Barta bounds for the 1sσ level of ClLi¹⁹⁺ at R = 0.25

An electron in ℝ³ has H = −½Δ − 17/r_A − 3/r_B in atomic units, with A and B fixed 0.25 apart. With ξ = (r_A+r_B)/0.25 and η = (r_B−r_A)/0.25, 1sσ is f(ξ)g(η), where f has no node and g has no node. We enclose its energy E without any integral.

Bounds are rounded outwards (lower ones down, upper ones up). Gaps come from the printed bounds.

The atomic ψ = exp(−17r_A) has Hψ/ψ = −289/2 − 3/r_B, which has no floor. With both cusps, exp(−17r_A − 3r_B) has Hψ/ψ = −149 − 51cos θ, where AB subtends θ at the electron, so −200 ≤ E ≤ −98.

For E = −32p², 2r_Ar_B(H−E) acts on fg as the sum of
X = −(ξ²−1)∂² − 2ξ∂ + p²(ξ²−1) − 5ξ and Y = −(1−η²)∂² + 2η∂ + p²(1−η²) − 3.5η.
X's lowest eigenvalue α and Y's lowest β grow with p and cancel at 1sσ, so α + β ≥ 0 at some p proves E ≥ −32p². By Barta's inequality they lie within the ranges of Xf/f and Yg/g for positive trial functions.

From below, take p = 2.25, t = (ξ−1)/(ξ+1) in [0,1), and f = (ξ+1)^(0.12) e^(−2.25ξ). Then Xf/f has the term (4.5×1.12 − 5)ξ ≥ 0.04, and the rest is −0.66 − 0.014t, which runs from −0.660 at t = 0 to −0.674 at 1. Adding the ξ term's 0.04, α ≥ −0.64.
Put g = exp(∫v dη) with v = 1.78 + 0.36η. Then Yg/g = 5.063 − 3.5η − 5.063η² − (1−η²)(3.528 + 1.282η + 0.130η²) + 2η(1.78 + 0.36η)
= 1.534 − 1.222η − 0.944η² + 1.282η³ + 0.130η⁴,
whose turning and end values are 0.660 at η = −1, 1.794 at −0.38, 0.662 at 0.80 and 0.780 at 1. So β ≥ 0.66, α + β ≥ 0.02, and E ≥ −32(2.25)² ≥ −162.0. Here and below, coefficients are shown rounded, but each step and value uses the exact ones.

From above, take p = 2.2, and f = (ξ+1)^(0.13) e^(−2.2ξ). Then Xf/f has the term (4.4×1.13 − 5)ξ ≤ −0.028, and the rest is −0.702 − 0.0169t, which runs from −0.7020 at t = 0 to −0.7189 at 1. Adding the ξ term's −0.028, α ≤ −0.730.
Put g = exp(∫v dη) with v = 2.04 + 0.06η. Then Yg/g = 4.84 − 3.5η − 4.84η² − (1−η²)(4.2216 + 0.2448η + 0.0036η²) + 2η(2.04 + 0.06η)
= 0.6184 + 0.3352η − 0.502η² + 0.2448η³ + 0.0036η⁴,
whose turning and end values are −0.4600 at η = −1, 0.6921 at 0.60, 0.6918 at 0.74 and 0.7000 at 1. So β ≤ 0.700, α + β ≤ −0.03, and E ≤ −32(2.2)² ≤ −154.8.

At p = 2.25, β's floor 0.66 becomes −2.78 without the coefficient 1.78 and −0.06 without the coefficient 0.36. Without (ξ+1)^(0.12), Xf/f would fall like −0.5ξ and give no bound.

Tuning p and the polynomials in the two exponents, of the listed degrees in t and η, gives these bounds on E. It starts from a fit to the finite-difference results below. The slack is how far the floors lie under α and β at the true p.
degrees | lower | upper | gap/(−E) | slack under α, β | time
0, 0 | −547 | −49 | 318% | 0.02, 4 | 4 ms
0, 1 | −201 | −155 | 29% | 0.02, 0.7 | 30 ms
1, 2 | −160.2 | −156.3 | 2.5% | 0.0001, 0.1 | 70 ms
1, 3 | −157.18 | −156.48 | 0.45% | 0.0001, 0.02 | 80 ms
2, 4 | −156.67 | −156.53 | 0.089% | 1×10⁻⁶, 0.003 | 0.1 s
3, 6 | −156.5649 | −156.5597 | 0.0033% | <10⁻⁶, 8×10⁻⁵ | 0.2 s
4, 8 | −156.56250 | −156.56188 | 0.00040% | <10⁻⁶, 9×10⁻⁶ | 0.2 s

Finite differences, uncertified, give E ≈ −156.562 and α = −β ≈ −0.7080. At degree 2, the best Yg/g touches its floor at −1.00 (weight 0.09) and 0.81 (weight 0.91), the weights being the Lagrange multipliers of the search for the highest floor. As a distribution these have ⟨η⟩ = 0.65 and ⟨η²⟩ = 0.69, against the true 0.76 and 0.63.